One electron on the bare nuclei of C₃H₃ClN₂ (SMILES Clc1ncc[nH]1)

The 9 nuclei of C₃H₃ClN₂ are fixed by this idealized Z-matrix, in bohr and degrees:
Cl1
C2 Cl1 3.2
N3 C2 2.45 Cl1 128
C4 N3 2.6 C2 104 Cl1 180
C5 C4 2.6 N3 111 C2 0
N6 C5 2.6 C4 105 N3 0
H7 C4 2.05 N3 121 C2 180
H8 C5 2.05 C4 133 N3 180
H9 N6 1.9 C2 126 Cl1 0
One nonrelativistic electron in ℝ³ has H = −½Δ − Σ Zᵢ/rᵢ in atomic units. We enclose the deepest levels of this ion, C₃H₃ClN₂⁵¹⁺.

Bounds are rounded outwards (lower ones down, upper ones up). Percentages come from the printed numbers.

Near a nucleus Z, the other 8 attract by Φ + U₁ + U₂ + …, where the multipole Uₗ has the angular mean square (Mₗrˡ)²/(2l+1), so M₁ is the field. Its 1s level should be near e = −Z²/2 − Φ. Distances are shown rounded, but all sums use them unrounded.
Cl1: Φ = 6/3.2 + 7/5.09 + 6/7.14 + 6/7.16 + 7/4.95 + 1/8.999 + 1/8.96 + 1/5.34 ≈ 6.753, so e ≈ −151.253. The fields, 0.59 from C2, 0.29 from N6, 0.27 from N3, 0.12 from C4 and 4 more, combine to M₁ = 1.37; M₂ = 0.300 and M₃ = 0.073.

Cutting space into disjoint balls and their exterior, with Neumann conditions, lowers every level. For a nucleus alone in a ball of radius d, the slopes of hydrogen's regular s and p solutions at Zd give floors, in units of Z²: Cl (d = 0.9) has its first two levels above −0.501×289 and −0.126×289; N (d = 0.7) has no level under −0.508×49; C (d = 0.7) has no level under −0.522×36; H (d = 0.6) has no level under −2.557. In Cl1's ball the others attract by at most Σ Z/(distance − 0.9) ≈ 6/2.3 + 7/4.19 + 6/6.24 + 6/6.26 + 7/4.05 + 1/8.10 + 1/8.06 + 1/4.44, which rounds up to 8.5. The exterior's potential is harmonic, so it is lowest on some ball's surface. For each ball, here are that attraction, the floors under its first two levels, and the floor under the potential on its surface.
ball | others | first | second | surface
Cl1 | 8.5 | −153.3 | −45.0 | −27.4
C2 | 18.9 | −37.7 | – | −27.5
N3 | 14.8 | −39.7 | – | −24.8
C4, C5 | 14.6 | −33.4 | – | −23.2
N6 | 15.5 | −40.4 | – | −25.5
H9 (the worst H) | 15.3 | −17.9 | – | −17.0
So at most one level lies under ρ = −45, set by Cl1's second level, and the ground energy is at least −153.3, against −1352 for the united atom. The balls tried give no ρ a full hartree above the 1s levels of C and N, so those aren't enclosed.

With that count, Temple's lower bound lies about σ²/(−45 − e) under the energy of a trial function with variance σ². A plain 1s has σ² ≈ M₁²/Z² + 9M₂²/2Z⁴ + 45M₃²/Z⁶. The factor 1 + Σ Uₗ(1/(lZ²) + r/((l+1)Z)), over l ≤ L, cancels those multipoles and gains about 9M₁²/4Z⁴ + 15M₂²/2Z⁶ + 525M₃²/8Z⁸.
Cl1: σ² ≈ 1.37²/289 + 0.300²/18560 + 0.073²/536390 ≈ 0.0065, and with every remainder bounded it is at most 0.0065, costing 0.0065/106 = 6.1×10⁻⁵. Polarizing gains 5.1×10⁻⁵ + 2.8×10⁻⁸ + 5.0×10⁻¹¹, and leaves σ² ≤ 5.3×10⁻⁶, 3.0×10⁻⁸, 1.9×10⁻⁸ for L = 1, 2, 3.

Temple's and Ritz's bounds take 0.1 s of interval arithmetic. The table has the level's enclosure without polarization, its widths before rounding as L grows, and the best enclosure.
level | near | L=0 | widths at L=1, 2, 3 | best | width/Φ
1 | Cl1 | [−151.252967, −151.252905] | 5×10⁻⁸, 3×10⁻¹⁰, 2×10⁻¹⁰ | [−151.252955964, −151.252955963] | 1×10⁻⁸%

To more digits Cl1's e is in [−151.2529055, −151.2529054], so level 1 lies between 5.04×10⁻⁵ and 5.06×10⁻⁵ below it. The balls' −153.3 was 1.4% too low.